Using the spin of an open shell in a 2-RDM bound: 5 electrons in 5 orbitals of the cyclohexadienyl radical with its C5–H11 bond stretched to 1.75 Å

The cyclohexadienyl radical (C₆H₇, SMILES C1=C[CH]C=CC1, with its heavy atoms numbered from the left), with its C5–H11 bond stretched from 1.08 to 1.75 Å. Bond lengths in Å: C1–C2 1.36. We keep 5 electrons in 5 localized ROHF/6-31G orbitals of the doublet, and freeze the other 38. Filled in the mean field: 1 = σ(C5–H11), 2 = π(C1–C2). Half filled: 3 = p(C1) − p(C3) + p(C5). Empty: 4 = π*(C1–C2), 5 = σ*(C5–H11).

H = Σ h_pq E_pq + ½ Σ (pq|rs)(E_pq E_rs − δ_qr E_ps), where E_pq = a_p†a_q + b_p†b_q, and a and b annihilate up and down electrons. Our bounds are for this finite model, defined by these rounded integrals, with h_pq = h_qp, (pq|rs) = (qp|rs) = (rs|pq) and all others zero. All energies are in millihartree.
h11 = −1461, h22 = −1383, h33 = −1185, h44 = −1010, h55 = −1151, h15 = −102, h23 = 24, h24 = 29, h34 = −18
(11|11) = 510, (11|22) = 148, (11|33) = 204, (11|44) = 148, (11|55) = 511, (22|22) = 415, (22|33) = 291, (22|44) = 430, (22|55) = 157, (33|33) = 340, (33|44) = 300, (33|55) = 218, (44|44) = 468, (44|55) = 157, (55|55) = 551
(13|13) = 6, (15|15) = 164, (23|23) = 56, (24|24) = 110, (34|34) = 57, (35|35) = 5
(11|15) = −2, (11|23) = −12, (11|24) = 11, (11|34) = −9, (22|15) = 29, (22|23) = 33, (22|24) = −39, (22|34) = 30, (33|15) = 49, (33|23) = −34, (33|24) = 15, (33|34) = −34, (44|15) = 28, (44|23) = 37, (44|24) = −41, (44|34) = 36, (55|15) = 14, (55|23) = −13, (55|24) = 12, (55|34) = −10
(12|13) = −1, (12|35) = −1, (13|14) = −1, (13|25) = −1, (13|35) = 5, (13|45) = −1, (14|35) = −1, (15|23) = −5, (15|24) = 3, (15|34) = −4, (23|24) = 26, (23|34) = 53, (24|34) = 28, (25|35) = −1, (35|45) = −1

How cheaply can we narrow the window on the energy E of the lowest doublet, and how much comes from its spin alone? The variational 2-RDM (two-electron reduced density matrix) lower bound, or bootstrap, is a semidefinite program. Its unknowns are the one- and two-body moments (expectation values), and it minimizes ⟨H⟩ under conditions that the true state meets. The moments that it finds, the minimizer, need not be those of any state. They can be taken real, and averaged over spin rotations and the changes of orbitals' signs that leave H unchanged. For an open shell, averaging over rotations makes the program smaller but the bound weaker. We start with the sum rules ⟨N⟩ = 5, ⟨E_pq N⟩ = 5⟨E_pq⟩ and ⟨S²⟩ = ¾, and with ⟨O†O⟩ ≥ 0 for every O that removes two electrons (the P condition), adds two (Q) or moves one (G). Our plan from the start is to take the state with Sz = S in place of the average over rotations. In the first step we compare that with some cheap conditions, and then we set a target for the gap. At each later step we try further conditions, going on to larger ones, up to a limit, if none gains much. We shortlist them by their results, and from that list keep the cheapest that meets the target, or else the cheapest that gains at least nine tenths as much as the best.

For orbital 1, say, α1 = a1†a1, β1 = b1†b1, α1′ = 1 − α1, n1 = E11, m1 = 2 − n1, q1 = n1 − 1, S1 is its spin, and s1 and d1 project on single and double occupation. A configuration lists the number of electrons in each orbital. The upper bound comes from a trial state, here the lowest doublet eigenvector, at −4493.404. Its main configurations, with their weights rounded down, are 22100 90.1%, 02102 4.1%, 21110 2.9%, 20120 1.8%, 01112 0.13%, 20210 0.12%. Numbers are computed in floating point unless they are called proved. Proved bounds are rounded outwards. Unproved energies and gains can be off by 1 in their last digit, as we round them so that they add up. Working uses the printed numbers, an expectation value given without working uses the unrounded moments, and a 0 may be a small number rounded.

Step 1. P, Q and G give −4496.871, which leaves a gap of 3.467. We show a few of the moments, rounded, in units of 10⁻⁴. We mostly pick ones that differ a lot from the trial state's, or that a test below depends on.
moment | meaning | trial state | minimizer
d5 | σ*(C5–H11) doubly occupied | 444 | 465
S1·S3 | spin correlation of σ(C5–H11) and orbital 3 | −7 | 203
S2·S4 | spin correlation of π(C1–C2) and π*(C1–C2) | 77 | 12
S3·S5 | spin correlation of orbital 3 and σ*(C5–H11) | −3 | 213
S4·S5 | spin correlation of π*(C1–C2) and σ*(C5–H11) | 0 | 7
E42 | an electron from π(C1–C2) to π*(C1–C2) | −14 | −16
E42² | a pair from π(C1–C2) to π*(C1–C2) | −2740 | −3036
Against the trial state, the minimizer changes the terms of H that move no electrons by +7.76. Among the others, it saves most on moving a pair from π(C1–C2) to π*(C1–C2) (−3.26), then an electron from π(C1–C2) to π*(C1–C2) (−2.46), then an electron from orbital 3 to π*(C1–C2) (−1.70).

In this step we search separately for inequalities that involve the total spin, and reserve up to two numbered tests for them, even if other kinds of test promise more. To find the other numbered tests, we scan thousands of simple inequalities and equations at the minimizer, and pick a few that it breaks, favouring short ones with a large estimated gain.

(1) While σ*(C5–H11) holds one electron, the other orbitals have spin 0 or 1, to make ½ in all. Then S5·S = ½(S² + S5² − (S − S5)²) is ¾ or −¼. So S5·S ≤ ¾ s5.
⟨S5·S⟩ = ⟨¾ s5 + S1·S5 + S2·S5 + S3·S5 + S4·S5⟩ = ¾(27) + 5 + (−5) + 213 + 7 ≈ 240
⟨¾ s5 − S5·S⟩ = ¾(27) − 240 ≈ −220, which is impossible. The trial state gives 1.3.

(2) Let T = S1 + S5, the spin of σ(C5–H11) and σ*(C5–H11), and R = S − T. They must couple to spin ½, so T·S = ½(S² + T² − R²) is 0 if T² = 0, and otherwise has these ranges: T² = ¾, −¼ to ¾; T² = 2, −½ to 1. So T² − T·S ≥ 0.
⟨T·R⟩ = ⟨S1·S2 + S1·S3 + S1·S4 + S2·S5 + S3·S5 + S4·S5⟩ = −5 + 203 + 8 + (−5) + 213 + 7 = 421
With T·S = T² + T·R, ⟨T² − T·S⟩ = ⟨−T·R⟩ = −421, which is impossible. The trial state gives 9.6.

(3) The spin of orbital 3 can couple to σ*(C5–H11) only while that holds one electron, and S3·S5 is −¾ in a singlet and ¼ in a triplet. So S3·S5 ≤ ¼ s5.
⟨¼ s5 − S3·S5⟩ = ¼(27) − 213 ≈ −206, which is impossible. The trial state gives 5.2.

Erdahl's T1 condition is ⟨O†O + OO†⟩ ≥ 0 for any sum O of products of three annihilators. The three-body terms cancel. T2 is like T1, but for products of a creator followed by two annihilators. Braces limit O to some orbitals. Three sets in braces give the orbitals for each of O's three factors. Doublet or quartet limits O to that spin. We can ask that a few orbitals have a positive reduced density matrix, with only the electron numbers and spins that the other orbitals can complete. Its higher moments are new unknowns, shared with any other condition on those orbitals.
A condition's cost is its number of Lagrange multipliers: one for an equation or inequality, and r(r + 1)/2 for each spin block with r rows, which makes 1000 for P, Q and G. Its least eigenvalue is that of its matrix at the current minimizer, in the moments' units, with a row for each distinct product of operators. Its gain is the rise in the bound when we add it and solve again. A density matrix has a row for each allowed state. Higher moments are chosen to make the least eigenvalue as large as possible, even where kept conditions share them.
Instead of averaging over rotations, we can take the member |ψ⟩ of the multiplet with Sz = S. Its up and down moments are then separate unknowns, the sum rules say that N↑ − 3, N↓ − 2 and S₊ = Σ a_p†b_p annihilate it, and each block has one change in Sz instead of one spin.
To search for good orbitals for a type of condition, we estimate the gains of many choices, solve with up to three of the most promising, and list the best. Other candidates may just take the orbitals of a numbered test. In all we solve with 17 conditions, and list 11.
condition | cost | least eigenvalue | gain
(3) alone | 1 | – | 0.482
(2) alone | 1 | – | 1.398
(1) alone | 1 | – | 0.583
(1) for every choice of orbitals | 5 | – | 1.429
(2) for every choice of orbitals | 10 | – | 1.398
density matrix of {3,5} | 15 | −103 | 0.482
density matrix of {2,3} | 15 | −34 | 0.690
T1 on {2,3,4} | 37 | −148 | 3.079
quartet T2 on {2,3,4} | 45 | −227 | 1.704
T2 on {2,4}†{3}{2,4} | 46 | −212 | 1.832
P, Q and G for Sz = S | 2795 | – | 3.313
Taking Sz = S gains most in this table, but we put a low cap on the others' cost. Adding all of T1 instead would gain 3.410 at a cost of 875. As planned, we take Sz = S from now on, and the gap falls to 0.154. We set a target of 0.03.

Step 2. The unit is now 10⁻⁵.
moment | meaning | trial state | minimizer
m1n5 | holes in σ(C5–H11) times electrons in σ*(C5–H11) | 17876 | 18007
n4n5 | electrons in π*(C1–C2) times electrons in σ*(C5–H11) | 687 | 4372
α1 − β1 | spin density of σ(C5–H11) | 35 | 88
α5 − β5 | spin density of σ*(C5–H11) | 91 | 153
E51 | an electron from σ(C5–H11) to σ*(C5–H11) | 834 | 816

The negative eigenvalues of the whole T1 matrix, over spin orbitals, add up to −3455 in those units, with most weight on products of the orbitals 124 (13%), 335 (9%), 135 (7%) and 113 (7%). Those of T2 add up to −22422, led by 5†15 (8%), 1†15 (5%), 5†13 (4%) and 5†14 (4%).

(4) In a doublet, the spins of π(C1–C2) and π*(C1–C2) are correlated equally along every axis, since 3 S2z S4z − S2·S4 has spin 2, which can't couple ½ to ½.
⟨3 S2z S4z − S2·S4⟩ = ⟨−½ α2′α4 + ½ β2′α4 + ½ α2′β4 + a2†b4†b2a4 − ½ β2′β4⟩ = −½(2643) + ½(4276) + ½(2000) + (−526) − ½(2656) = −37.5, which is impossible.

(5) This tests the amplitude for moving two electrons from σ(C5–H11) to π(C1–C2) and orbital 3 with the T1 operators u = a1b1b5, v = a2b3b5 and w = b2a3b5, writing (u,v) for ⟨u†v + vu†⟩.
(u,u) = ⟨α1β1β5 + α1′β1′β5′⟩ = ⟨β5 + α1′β1′ − α1′β5 − β1′β5⟩ = 4469 + 4460 − 4459 − 4469 = 1
(v,v) = ⟨α2β3β5 + α2′β3′β5′⟩ = ⟨α2′ − α2′β3 − α2′β5 + β3β5⟩ = 2644 − 176 − 607 + 750 = 2611
(w,w) = ⟨β2α3β5 + β2′α3′β5′⟩ = ⟨β2′ − β2′α3 − β2′β5 + α3β5⟩ = 4944 − 2748 − 1390 + 3600 = 4406
(u,v) = ⟨a2†b3†b1a1⟩ = −172
(u,w) = ⟨−a3†b2†b1a1⟩ = 398
(v,w) = ⟨−a2†b3†b2a3⟩ = −1031
For O = 18u + v − w, (O,O) = 324(1) + 2611 + 4406 + 36(−172) − 36(398) − 2(−1031) = −11117, which is impossible. The trial state gives 9955.

T2′ extends T2 by letting each of its two squares add its own single annihilators, on any of the same orbitals, to O. Spin-resolved P, Q and G count only the part of O|ψ⟩ whose spin equals its Sz = M ≥ 0. With O′ = [S₊, O] and O″ = [S₊, O′], its squared norm is ⟨O†O⟩ − ⟨O′†O′⟩/(2M + 2) + ⟨O″†O″⟩/(2(2M + 2)(2M + 3)). The quadrupole sum rules say that all two-body operators of spin 2 have zero expectation in a doublet.
We solve with 11 conditions, and list 8.
condition | cost | least eigenvalue | gain
density matrix of {3,4} | 26 | – | 0.003
T1 on {3}{2,4}{2,4} | 32 | −26 | 0.016
quadrupole sum rules | 55 | – | 0.038
(5) for every choice of orbitals | 60 | – | 0.011
T2′ on {3}†{1}{1,5} | 112 | −83 | 0.007
spin-resolved Q | 380 | −676 | 0.009
spin-resolved P | 380 | −675 | 0.011
spin-resolved G | 1600 | −753 | 0.043
We keep spin-resolved G, and the gap falls to 0.111.

Step 3.
moment | meaning | trial state | minimizer
m1n5 | holes in σ(C5–H11) times electrons in σ*(C5–H11) | 17876 | 17954
q3n5 | excess electrons in orbital 3 times electrons in σ*(C5–H11) | −1 | −336
α3 − β3 | spin density of orbital 3 | 95238 | 95168
α5 − β5 | spin density of σ*(C5–H11) | 91 | 115
E51 | an electron from σ(C5–H11) to σ*(C5–H11) | 834 | 824

The negative eigenvalues of T1 add up to −1509, led by 124 (23%), 335 (20%), 135 (7%) and 345 (7%). Those of T2 add up to −6298, led by 5†24 (6%), 5†15 (6%), 1†33 (5%) and 3†12 (4%).

(6) X = α5 + β5 − β1′ takes integer values, so X(X − 1) ≥ 0.
⟨½X(X − 1)⟩ = ⟨β1′ − β1′α5 − β1′β5 + α5β5⟩ = 4548 − 4540 − 4465 + 4454 = −3, which is impossible. The trial state gives 0.1.

(7) This tests the amplitude for moving two electrons from orbital 3 and π*(C1–C2) to σ*(C5–H11) with the T1 operators u = b1a5b5 and v = b1b3a4.
(u,u) = ⟨β1α5β5 + β1′α5′β5′⟩ = ⟨β1′ − β1′α5 − β1′β5 + α5β5⟩ = 4548 − 4540 − 4465 + 4454 = −3, which is already impossible
(v,v) = ⟨β1β3α4 + β1′β3′α4′⟩ = ⟨β1′ − β1′β3 − β1′α4 + β3α4⟩ = 4548 − 180 − 361 + 2226 = 6233
(u,v) = ⟨−a5†b5†b3a4⟩ = 339
For O = 20u − v, (O,O) = 400(−3) + 6233 − 40(339) = −8527, which is impossible. The trial state gives 5583.

We solve with 11 conditions, and list 9.
condition | cost | least eigenvalue | gain
(6) alone | 1 | – | 0.001
density matrix of {1,2} | 26 | – | 0.000
density matrix of {1,5} | 26 | – | 0.001
T2 on {3}†{1,5}{1,5} | 32 | −19 | 0.011
quadrupole sum rules | 55 | – | 0.038
T1 on {1}{3,5}{4,5} | 122 | −23 | 0.014
density matrices of all pairs | 260 | – | 0.003
spin-resolved Q | 380 | −5.9 | 0.002
spin-resolved P | 380 | −6.2 | 0.002
We keep the quadrupole sum rules, and the gap falls to 0.073.

Step 4. The unit is now 10⁻⁶.
moment | meaning | trial state | minimizer
n4n5 | electrons in π*(C1–C2) times electrons in σ*(C5–H11) | 6867 | 10223
q3n5 | excess electrons in orbital 3 times electrons in σ*(C5–H11) | −15 | −4283
α3 − β3 | spin density of orbital 3 | 952377 | 951954
α5 − β5 | spin density of σ*(C5–H11) | 908 | 1063
E51 | an electron from σ(C5–H11) to σ*(C5–H11) | 8344 | 8235
Against the trial state, the minimizer changes the terms of H that move no electrons by +0.131. Among the others, it saves most on moving an electron from σ(C5–H11) to σ*(C5–H11) (−0.047), then two electrons from σ(C5–H11) and π(C1–C2) to orbital 3 and σ*(C5–H11) (−0.038), then an electron from π(C1–C2) to π*(C1–C2) (−0.037).

The negative eigenvalues of T1 add up to −12715, led by 124 (35%), 335 (32%), 345 (8%) and 235 (6%). Those of T2 add up to −43875, led by 5†24 (10%), 1†33 (9%), 3†12 (8%) and 2†35 (8%).

(8) This tests the amplitude for moving an electron from π(C1–C2) to orbital 3 with the T1 operators u = a3b3b5 and v = a2b3b5.
(u,u) = ⟨α3β3β5 + α3′β3′β5′⟩ = ⟨1 − α3 − β3 − β5 + α3β3 + α3β5 + β3β5⟩ = 446
(v,v) = ⟨α2β3β5 + α2′β3′β5′⟩ = ⟨α2′ − α2′β3 − α2′β5 + β3β5⟩ = 24443
(u,v) = ⟨−a3†a2 + a3†a2β3 + a3†a2β5⟩ = 6570
For O = 4u − v, (O,O) = 16(446) + 24443 − 8(6570) = −20981, which is impossible. The trial state gives 9677.

(9) X = β2′ + α5 − α1′ − β4 takes integer values, so X(X − 1) ≥ 0.
⟨½X(X − 1)⟩ = ⟨α1′ + β4 − α1′β2′ + α1′β4 − α1′α5 − β2′β4 + β2′α5 − β4α5⟩ = 44878 + 26451 − 2077 + 1722 − 44878 − 26448 + 2219 − 1879 = −12, which is impossible. The trial state gives 0.7.

We solve with 18 conditions, and list 12. From a long list like this one we also drop some at random, but never the best of all.
condition | cost | least eigenvalue | gain
(9) alone | 1 | – | 0.001
T1 on {3}{5}{3,4} | 22 | −1825 | 0.004
density matrix of {1,2} | 26 | – | 0.000
(9) for every choice of orbitals | 30 | – | 0.001
T1 on {2,3,4} | 92 | −69 | 0.015
T1 on {2,3,5} | 92 | −1263 | 0.003
T2 on {1}†{2,3}{3,4} | 122 | −2140 | 0.007
T1 on {1}{3,5}{4,5} | 122 | −68 | 0.006
T2′ on {2,3,4}†{3}{5} | 318 | −323 | 0.001
spin-resolved P | 380 | −41 | 0.002
spin-resolved Q | 380 | −37 | 0.002
density matrices of {1,2,3}, {1,3,4} and {2,3,4} | 615 | – | 0.039
We keep the density matrices of {1,2,3}, {1,3,4} and {2,3,4}, and the gap falls to 0.034.

Step 5.
moment | meaning | trial state | minimizer
m1n5 | holes in σ(C5–H11) times electrons in σ*(C5–H11) | 178757 | 178912
n4n5 | electrons in π*(C1–C2) times electrons in σ*(C5–H11) | 6867 | 8450
α3 − β3 | spin density of orbital 3 | 952377 | 952183
α4 − β4 | spin density of π*(C1–C2) | 23032 | 23113
E42 | an electron from π(C1–C2) to π*(C1–C2) | −1411 | −1415

The negative eigenvalues of T1 add up to −1820, led by 245 (14%), 135 (12%), 125 (8%) and 123 (7%). Those of T2 add up to −7344, led by 5†15 (9%), 1†15 (6%), 3†15 (6%) and 5†35 (4%).

(10) This tests the amplitude for moving a pair from σ(C5–H11) to orbital 3 with the T1 operators u = a1b1a5 and v = a3b3a5.
(u,u) = ⟨α1β1α5 + α1′β1′α5′⟩ = ⟨α5 + α1′β1′ − α1′α5 − β1′α5⟩ = 45468 + 44449 − 44819 − 45103 = −5, which is already impossible
(v,v) = ⟨α3β3α5 + α3′β3′α5′⟩ = ⟨1 − α3 − β3 − α5 + α3β3 + α3α5 + β3α5⟩ = 1000000 − 976098 − 23915 − 45468 + 2587 + 42980 + 2374 = 2460
(u,v) = ⟨a3†b3†b1a1⟩ = −97
For O = 20u + v, (O,O) = 400(−5) + 2460 + 40(−97) = −3420, which is impossible. The trial state gives 2083.

We solve with 12 conditions, and list 10.
condition | cost | least eigenvalue | gain
T1 on {5}{1,3}{1,3} | 32 | −8.2 | 0.000
(10) for every choice of orbitals | 60 | – | 0.001
T1 on {2,3,4} | 92 | 0.01 | 0.000
T2′ on {3}†{5}{1,5} | 112 | −27 | 0.000
T2 on {1,2} | 116 | 384 | 0.000
density matrix of {1,3,5} | 205 | – | 0.008
T1 on {1,5}{1,5}{2,3,4} | 252 | −153 | 0.023
spin-resolved P | 380 | −23 | 0.002
spin-resolved Q | 380 | −22 | 0.002
density matrices of {1,2,5}, {1,3,5} and {1,4,5} | 615 | – | 0.008
The last addition has cut the gain of T1 on {2,3,4} from 0.015 to 0.000. We keep the density matrix of {1,3,5}, and the gap falls to 0.026.

That meets the target. All three spin-resolved conditions and the quadrupole sum rules, in place of our additions, would leave 0.070. Leaving out each addition in turn would lose 0.009, 0.012, 0.032 and 0.008. For comparison, P, Q and G for Sz = S would leave 0.007 with all of T1 at a cost of 2660, or 0.001 with all of T2′ at a cost of 36960.

For the conditions that we kept, the Lagrange multipliers write H as a constant plus terms with nonnegative expectation values (a sum-of-squares certificate, too long to print). Rounding them and the trial state, checking in exact arithmetic and rounding the result outwards proves −4493.430 ≤ E ≤ −4493.403.
Evaluating the certificate in the trial state shows where the remaining gap is, rounded so as to add up: 0.001 in P, 0.001 in G, 0.017 in spin-resolved G, 0.006 in the density matrices of {1,2,3}, {1,3,4} and {2,3,4} and 0.001 in the density matrix of {1,3,5}. The other conditions have under 0.001 each.